Frustrating spins 1/2 and 5/2 on a doubly bridged pair of triangles

Sites 1, 2, 3 have spin s = 5/2; sites 4, 5, 6 have spin s = 1/2. H = Σ J Sᵢ·Sⱼ over 8 bonds:
J = 2 on 1–2, 1–3, 2–5, 3–4
J = 1 on 4–6, 5–6
J = x on 2–3, 4–5
As x rises from 0, bound the first point x* at which the ground state's total spin changes.

Bounds are rounded outwards (lower ones down, upper ones up), and the intercepts and slopes of the states' lines are rounded up. Percentages come from the printed bounds.

Write H = A + xB. For x ≤ 0, Lieb–Mattis applies to the sublattices {1,4,5} and {2,3,6}, of spins 5/2 + 2×1/2 = 7/2 and 2×5/2 + 1/2 = 11/2, so S = 2. Let E be the lowest energy with S = 2, and F that of the other 9 sectors. Certified diagonalization (<0.1 s) gives, at x = 0:
S | multiplets | energy ≥ | slope ⟨B⟩ ≤
0 | 8 | −30.642 | 0.966
1 | 24 | −36.076 | 6.181
2 | 37 | −36.952 | 6.236
3 | 41 | −32.757 | 6.358
4 | 36 | −27.099 | 6.448
5 | 28 | −19.584 | 6.481
The 4 sectors left out have energy ≥ −10.077.

Split B into solvable pieces:
  S₂·S₃ ≥ −(5/2)×(5/2 + 1) = −8.75
  S₄·S₅ ≥ −(1/2)×(1/2 + 1) = −0.75
So B ≥ −8.75 − 0.75 = −9.5. By Weyl, F ≥ −36.076 − 9.5x while E's state at x = 0 gives E ≤ −36.951 + 6.236x, so x* ≥ 0.875/15.736 ≥ 0.0556.

E and F are concave, so they lie above their chords and below their states' lines ⟨A⟩ + x⟨B⟩. The spin holds while one of E's lines is under F's chords, and has changed once one of F's lines is under E's chords. A coarse scan first finds the spin changed at x = 1.5, so start there.
x = 1.5: E ≥ −28.515 with line −34.581 + 4.045x, and F ≥ −30.655 (S = 1) with line −29.88 − 0.515x.
  −36.951 + 6.236x minus F's chord is −0.875 at 0 and 3.058 at 1.5, so x* ≥ 1.5×0.875/3.933 ≥ 0.33.
  −29.88 − 0.515x minus E's chord is 7.072 at 0 and −2.1375 at 1.5, so x* ≤ 1.5×7.072/9.2095 ≤ 1.16.
x = 0.5: E ≥ −33.878 with line −36.894 + 6.033x, and F ≥ −33.044 (S = 1) with line −35.997 + 5.908x.
  [0, 0.5] is safe: at worst, where two of E's lines meet at 0.057/0.203, −35.200 < −34.374.
  −36.894 + 6.033x minus F's chord is −0.8335 at 0.5 and 2.8105 at 1.5, so x* ≥ 0.5 + 1×0.8335/3.644 ≥ 0.72.
  −29.88 − 0.515x minus E's chord is 3.7405 at 0.5 and −2.1375 at 1.5, so x* ≤ 0.5 + 1×3.7405/5.878 ≤ 1.14.
x = 1: E ≥ −30.969 with line −36.488 + 5.52x, and F ≥ −30.627 (S = 1) with line −30.958 + 0.333x.
  [0.5, 1] is safe: at worst, at 1, −30.968 < −30.627.
  −36.488 + 5.52x minus F's chord is −0.341 at 1 and 2.447 at 1.5, so x* ≥ 1 + 0.5×0.341/2.788 ≥ 1.061.
  −30.958 + 0.333x minus E's chord is 0.344 at 1 and −1.9435 at 1.5, so x* ≤ 1 + 0.5×0.344/2.2875 ≤ 1.076.
x = 1.08: E ≥ −30.5326 with line −36.3378 + 5.3753x, and F ≥ −30.6038 (S = 1) with line −30.847 + 0.2253x.
  −36.3378 + 5.3753x minus F's chord is −0.3355 at 1 and 0.071324 at 1.08, so x* ≥ 1 + 0.08×0.3355/0.406824 ≥ 1.0659.
  −30.847 + 0.2253x minus E's chord is 0.3473 at 1 and −0.071076 at 1.08, so x* ≤ 1 + 0.08×0.3473/0.418376 ≤ 1.0665.

So 1.0659 ≤ x* ≤ 1.0665. The width is 0.056% of the lower end, and Weyl's bound reached 5.2% of that end. To first order in x, S = 0 would cross at (−30.642 + 36.952)/(6.236 − 0.966) ≈ 1.20. Classical spins start to cant near 0.979. Further diagonalization finds a ground state with S = 1 at x = 1.07 and 1.5; S = 0 at x = 2 and 3; S = 1 at x = 5; S = 2 at x = 10.